A stack of five layers of electrons and holes

Fermions with the Coulomb interaction fill parallel planes, each with density 1/(πr_s²) and a neutralizing background in that plane, with no tunnelling. In Hartree units, we bound the ground-state energy per particle, ε, for d = 10, 15 and 40.

Layer | Height z | Charge | r_s | Flavours | Principal masses
1 | 0 | −1 | 15 | 2 | 2, 4
2 | d | −1 | 15 | 2 | 5
3 | 2d | 1 | 15 | 1 | 1, 9
4 | 3d | 1 | 15 | 2 | 5, 20
5 | 4d | 1 | 20 | 2 | 0.5, 1

Bounds on ε are rounded outwards (lower ones down, upper ones up). Gaps and the trial's gain come from the printed numbers.

A layer with ν flavours has kinetic energy at least t = 1/(ν m r_s²), and its Fermi sea has the exchange energy −8/(3π√ν r_s), with m the masses' geometric mean and exchange reduced by the ellipse. From above, each layer is independently a sea, a polarized sea or a crystal (a polarized determinant of Gaussians on a triangular lattice). Let x be its share of the particles.

Layer | Share x | t | Exchange | Best state | Kinetic | Potential
1 | 16/73 | 0.000786 | −0.0397 | crystal | 0.00546 | −0.06939
2 | 16/73 | 0.000444 | −0.0400 | crystal | 0.00339 | −0.07004
3 | 16/73 | 0.00148 | −0.0526 | crystal | 0.00584 | −0.06753
4 | 16/73 | 0.000222 | −0.0388 | crystal | 0.00291 | −0.07110
5 | 9/73 | 0.00177 | −0.0298 | crystal | 0.00649 | −0.04871
So Σxt = 0.00086 and ε ≤ −0.0622.

From below (Onsager, Lieb–Narnhofer), smear each charge of layer i, and its background, over a ball of radius Rᵢ, and let zᵢⱼ be the layers' distances. By Newton's theorem that can only lower repulsion, and leaves attraction alone if Rᵢ + Rⱼ ≤ zᵢⱼ. The smeared energy is positive, once the self-energies 3x/(5R) are added. A sheet's potential is −2πn|z|, so unsmearing the backgrounds costs xᵢ⟨|zᵢⱼ + h − h′| − zᵢⱼ⟩/r_s,j² for each ordered pair of layers, h and h′ being heights in their balls. Within a layer that's 18xR/(35r_s²). For hollow shells 3/5 and 18/35 become 1/2 and 2/3.

d = 10 | 1 | 2 | 3 | 4 | 5
R | 13.8 | 5 | 5 | 12.9 | 15.2
R/r_s | 0.92 | 0.33 | 0.33 | 0.86 | 0.76
self-energy | 0.00953 | 0.02630 | 0.02630 | 0.01019 | 0.00487
own background | 0.00691 | 0.00250 | 0.00250 | 0.00646 | 0.00241
Opposite charges about touch for 2–3 (5 + 5 ≤ 10). The overlap 4–5 (12.9 + 15.2 > 10) costs 0.00126, 1–2 (13.8 + 5 > 10) costs 0.00051 and 3–4 (5 + 12.9 > 10) costs 0.00036. The remaining overlap 3–5 costs less than 0.00001. So ε ≥ 0.00086 − 0.07719 − 0.02078 − 0.00214, which certifies −0.0993.

d = 15 | 1 | 2 | 3 | 4 | 5
R | 15.3 | 7.5 | 7.5 | 14.4 | 17.1
R/r_s | 1.0 | 0.50 | 0.50 | 0.96 | 0.86
self-energy | 0.00860 | 0.01753 | 0.01753 | 0.00913 | 0.00433
own background | 0.00766 | 0.00376 | 0.00376 | 0.00721 | 0.00271
Opposite charges about touch for 2–3 (7.5 + 7.5 ≤ 15). The overlap 4–5 (14.4 + 17.1 > 15) costs 0.00056, 1–2 (15.3 + 7.5 > 15) costs 0.00012 and 3–4 (7.5 + 14.4 > 15) costs 0.00008. So ε ≥ 0.00086 − 0.05712 − 0.02510 − 0.00076, which certifies −0.0822.

d = 40 | 1 | 2 | 3 | 4 | 5
R | 16.2 | 16.2 | 16.2 | 16.2 | 21.6
R/r_s | 1.1 | 1.1 | 1.1 | 1.1 | 1.1
self-energy | 0.00812 | 0.00812 | 0.00812 | 0.00812 | 0.00342
own background | 0.00812 | 0.00812 | 0.00812 | 0.00812 | 0.00342
No two layers' balls overlap. So ε ≥ 0.00086 − 0.03590 − 0.03590, which certifies −0.0710.

ε ≥ | d = 10 | d = 15 | d = 40
equal shells | −0.1132 (R = 5) | −0.0869 (R = 7.5) | −0.0741 (R = 13.4)
unequal shells | −0.0940 | −0.0803 | −0.0738
unequal balls | −0.0993 | −0.0822 | −0.0710
best gap/0.0631, the trial's gain over Σxt | 50% | 29% | 14%